Casimir bounds for Ni₁₀Cu₄ as a 14-site fragment of the square lattice

Sites 1, 2, 4, 5, 7, 8, 10, 11, 13, 14 are Ni²⁺ (s = 1); sites 3, 6, 9, 12 are Cu²⁺ (s = 1/2). H = Σ J Sᵢ·Sⱼ over 16 bonds (model values, cm⁻¹):
J = 60 on 3–4, 3–7, 5–6, 6–8, 7–9, 8–12, 9–10, 11–12
J = 20 on 1–2, 1–4, 2–5, 4–5, 10–11, 10–13, 11–14, 13–14
Bound E₀, the lowest of its 944,784 energies, by splitting H into solvable pieces.

Bounds, including those in the coupled state's steps, are rounded outwards (lower ones down, upper ones up). Gaps, the slack and its shares come from the printed numbers.

If H is a sum of pieces, E₀ is at least the sum of their lowest eigenvalues. S(A) sums the spins on the sites A, so S(A)² = Σ s(s+1) + 2Σ Sᵢ·Sⱼ. Two such spins of sizes a and b, coupled to c (written a ⊗ b → c), have S(A)·S(B) = [c(c+1) − a(a+1) − b(b+1)]/2. Images are under the 4 symmetries generated by (1 2)(3 6)(4 5)(7 8)(9 12)(10 11)(13 14) and (1 13)(2 14)(3 9)(4 10)(5 11)(6 12).

Minimizing each bond, E₀ ≥ −8×20×1×(1 + 1) − 8×60×(1/2)×(1 + 1) = −800. That would need S₄·S(1,3,5) = −2×2 − 1 = −5, below its minimum −3.5.

A star is a site with some of its neighbours. A linear program shares the couplings among stars:
  10 S₄·S(1,3,5) ≥ −10×1×(5/2 + 1) = −35; likewise S₅·S(2,4,6), S₁₀·S(9,11,13) and S₁₁·S(10,12,14)
  10 S₁·S(2,4) ≥ −10×1×(2 + 1) = −30; likewise S₂·S(1,5), S₁₃·S(10,14) and S₁₄·S(11,13)
  50 S₃·S(4,7) ≥ −50×(1/2)×(2 + 1) = −75; likewise S₆·S(5,8), S₉·S(7,10) and S₁₂·S(8,11)
  10 S₇·S(3,9) ≥ −10×1×(1 + 1) = −20; likewise S₈·S(6,12)
Pairs in several pieces get their full J: 2×10 = 20 on 1–2, 1–4, 4–5; 50 + 10 = 60 on 3–4, 3–7 (and pairs equivalent by symmetry). So E₀ ≥ −4×35 − 4×30 − 4×75 − 2×20 = −600. Bicliques such as S(1,5)·S(2,4) gain nothing.

Any state's mean energy bounds E₀ from above. A collinear state with 2, 4, 6, 7, 10, 12, 14 down satisfies every bond and gives −8×30 − 8×20 = −400. In a coupled state Sᵢ acts as gᵢS(A) (projection theorem), with g = 1 at first. Joining A to B adds the energy K times the product S(A)·S(B), where K = Σ J gᵢgⱼ over the bonds between them:
  Align S(7,10) to 2: g = 1/2.
  Align S(8,11) to 2: g = 1/2.
  S(8,11) with S₁₂, 2 ⊗ 1/2 → 3/2: product (3.75 − 6 − 0.75)/2 = −1.5, K = 2×60×(1/2) = 60, energy −90; g scales by (6 − 1.5)/3.75 = 6/5 and −1/5.
  S₅ with S(8,11,12), 1 ⊗ 3/2 → 5/2: product (8.75 − 2 − 3.75)/2 = 1.5, K = 0, energy 0; g scales by (2 + 1.5)/8.75 = 2/5 and 3/5.
  S(5,8,11,12) with S₆, 5/2 ⊗ 1/2 → 2: product (6 − 8.75 − 0.75)/2 = −1.75, K = 60×(2/5) + 60×(9/25) = 45.6, energy −79.8; g scales by (8.75 − 1.75)/6 = 7/6 and −1/6.
  S₁ with S(5,6,8,11,12), 1 ⊗ 2 → 3: product (12 − 2 − 6)/2 = 2, K = 0, energy 0; g scales by (2 + 2)/12 = 1/3 and 2/3.
  S(7,10) with S₉, 2 ⊗ 1/2 → 3/2: product (3.75 − 6 − 0.75)/2 = −1.5, K = 2×60×(1/2) = 60, energy −90; g scales by (6 − 1.5)/3.75 = 6/5 and −1/5.
  S(1,5,6,8,11,12) with S₂, 3 ⊗ 1 → 2: product (6 − 12 − 2)/2 = −4, K = 20×(1/3) + 20×(14/45) = 116/9, energy −464/9; g scales by (12 − 4)/6 = 4/3 and −1/3.
  S(1,2,5,6,8,11,12) with S₃, 2 ⊗ 1/2 → 5/2: product (8.75 − 6 − 0.75)/2 = 1, K = 0, energy 0; g scales by (6 + 1)/8.75 = 4/5 and 1/5.
  S(1,2,3,5,6,8,11,12) with S₄, 5/2 ⊗ 1 → 3/2: product (3.75 − 8.75 − 2)/2 = −3.5, K = 20×(16/45) + 60×(1/5) + 20×(224/675) = 3476/135, energy < −90.118; g scales by (8.75 − 3.5)/3.75 = 7/5 and −2/5.
  S(1…6,8,11,12) with S₁₃, 3/2 ⊗ 1 → 5/2: product (8.75 − 3.75 − 2)/2 = 1.5, K = 0, energy 0; g scales by (3.75 + 1.5)/8.75 = 3/5 and 2/5.
  S(1…6,8,11,12,13) with S(7,9,10), 5/2 ⊗ 3/2 → 1: product (2 − 8.75 − 3.75)/2 = −5.25, K = 60×(21/125)×(3/5) + 20×(784/3125)×(3/5) + 20×(2/5)×(3/5) > 13.8585, energy < −72.757; g scales by (8.75 − 5.25)/2 = 7/4 and −3/4.
  S(1…13) with S₁₄, 1 ⊗ 1 → 0: product (0 − 2 − 2)/2 = −2, K = 20×(1372/3125) + 20×(7/10) = 22.7808, energy −45.5616.
So E₀ ≤ −2×90 − 79.8 − 464/9 − 90.118 − 72.757 − 45.5616 < −519.79, with S = 0.

method | certified E₀ | relative gap to −563.27
16 bonds | ≥ −800.00 | 42%
+ 26 stars | ≥ −600.00 | 6.5%
+ 2 bicliques | ≥ −600.00 | 6.5%
+ mixtures of S(A)², S(B)², S(A)·S(B) on pairs, ≤ 6 connected sites, stars or bicliques (0.2 s) | ≥ −600.00 | 6.5%
SDP, ⟨O†O⟩ ≥ 0 for O linear in the spins (28 moments, <0.1 s) | ≥ −907.88 | 61%
SDP, O quadratic (1036 moments, 2 s) | ≥ −568.18 | 0.87%
collinear | ≤ −400.00 | 29%
coupled | ≤ −519.79 | 7.7%
matrix-product state (80 multiplets kept, S = 0, 0.8 s) | ≤ −563.27 | 0

Uncertified ⟨Sᵢ·Sⱼ⟩, averaged over images, in the matrix-product state (coupled state in brackets): −1.513 (−1.367) on 1–2, −1.350 (−1.157) on 1–4, −0.660 (−0.725) on 3–4, −0.777 (−0.665) on 3–7, −1.246 (−0.976) on 4–5. The last split's slack, −563.27 + 600 = 36.73, divides among its pieces by how far their means in that state (from unrounded correlations) exceed their minima:
piece | mean | minimum | share with images
50 S₃·S(4,7) | −71.85 | −75 | 34%
10 S₄·S(1,3,5) | −32.56 | −35 | 27%
10 S₇·S(3,9) | −15.54 | −20 | 24%
10 S₁·S(2,4) | −28.63 | −30 | 15%